Two electrons in an oblate quantum dot

Two electrons in a trap with frequencies 1, 1 and 2 have the relative Hamiltonian H = p² + ¼[x² + y² + 4z²] + λ/r on ℝ³, in oscillator units, with λ = 4. E₁ ≤ E₂ ≤ … are its singlet levels that are odd in z, with angular momentum 3 about that axis.

Bounds, including ρ, are rounded outwards (lower ones down, upper ones up). Gaps come from the printed numbers.

At λ = 0, the levels 2(i + ½) + (j + 1), with i odd and j = 3, 5, …, begin with 7 at (1, 3), 9 at (1, 5), 11 at (1, 7), 11 at (3, 3) and 13 at (1, 9). The tangent 4/r ≥ 6/3.27 − 2r²/3.27³ takes 0.2288 off each squared trap frequency, leaving modes 1.94196 and 0.87818. So E₁ ≥ 8.260 from 1.83486 + 1.5 × 1.94196 + 4 × 0.87818 and E₂ ≥ 10.016 from 1.83486 + 1.5 × 1.94196 + 6 × 0.87818.

Trial functions are rᵏ Y(l, m = 3) exp(−0.35r²), with θ the angle from the z axis and |l| ≤ k ≤ D. H sends rᵏ to [l(l + 1) − k(k + 1)]rᵏ⁻² + λrᵏ⁻¹ + (1.4k + 2.1)rᵏ + (−0.24 + 0.75 cos²θ)rᵏ⁺², and between l = 4, 6 and 8, cos²θ has diagonal 3/11, 13/33, 25/57 and couplings √(48/1573) and √(88/1989).

Levels rise with λ, and if Eₙ₊₁ ≥ ρ, a state with mean η < ρ and variance σ² proves Eₙ ≥ η − σ²/(ρ − η). So start from E₅ ≥ 13, and raise λ while the Ritz value of E₄ (D = 28) stays under that.
λ | Ritz values just below η | η − σ²/(ρ − η) | from here on
4 | 8.35, 10.26, 12.18 | 12.2547 − (1.6×10⁻⁹)/(13 − 12.2547) | E₄ ≥ 12.254
4 | 8.35, 10.26 | 12.1780 − (4.3×10⁻⁹)/(12.254 − 12.1780) | E₃ ≥ 12.177

At λ = 4, take ρ = 12.177. On the lowest two Ritz vectors, each negative eigenvalue μ of H − ρ against (H − ρ)² gives one of Lehmann's lower bounds ρ + 1/μ, from E₂ down. E₁'s gap is relative to its Coulomb shift 1.35.
D | functions | E₂ | E₁ | σ² for E₁ | gap | time
6 | 4 | [9.06, 11.20] | [8.06, 8.46] | 0.44 | 30% | 7 ms
8 | 9 | [9.94, 10.48] | [8.337, 8.369] | 0.092 | 2.4% | 8 ms
12 | 25 | [10.244, 10.269] | [8.35459, 8.35493] | 0.0012 | 0.025% | 20 ms
16 | 49 | [10.26386, 10.26417] | [8.3548238, 8.3548258] | 7.1×10⁻⁶ | 0.00015% | 30 ms
24 | 121 | [10.264132224, 10.264132234] | [8.354825324, 8.354825325] | 7.6×10⁻¹¹ | 7.4×10⁻⁸% | 70 ms
For E₁ alone, ρ = 10.016 would have served too. E₁'s trial state has weights 0.8416, 0.1424, 0.0148, 0.0012 in l = 4, 6, 8, 10, and under 0.0001 in each other l.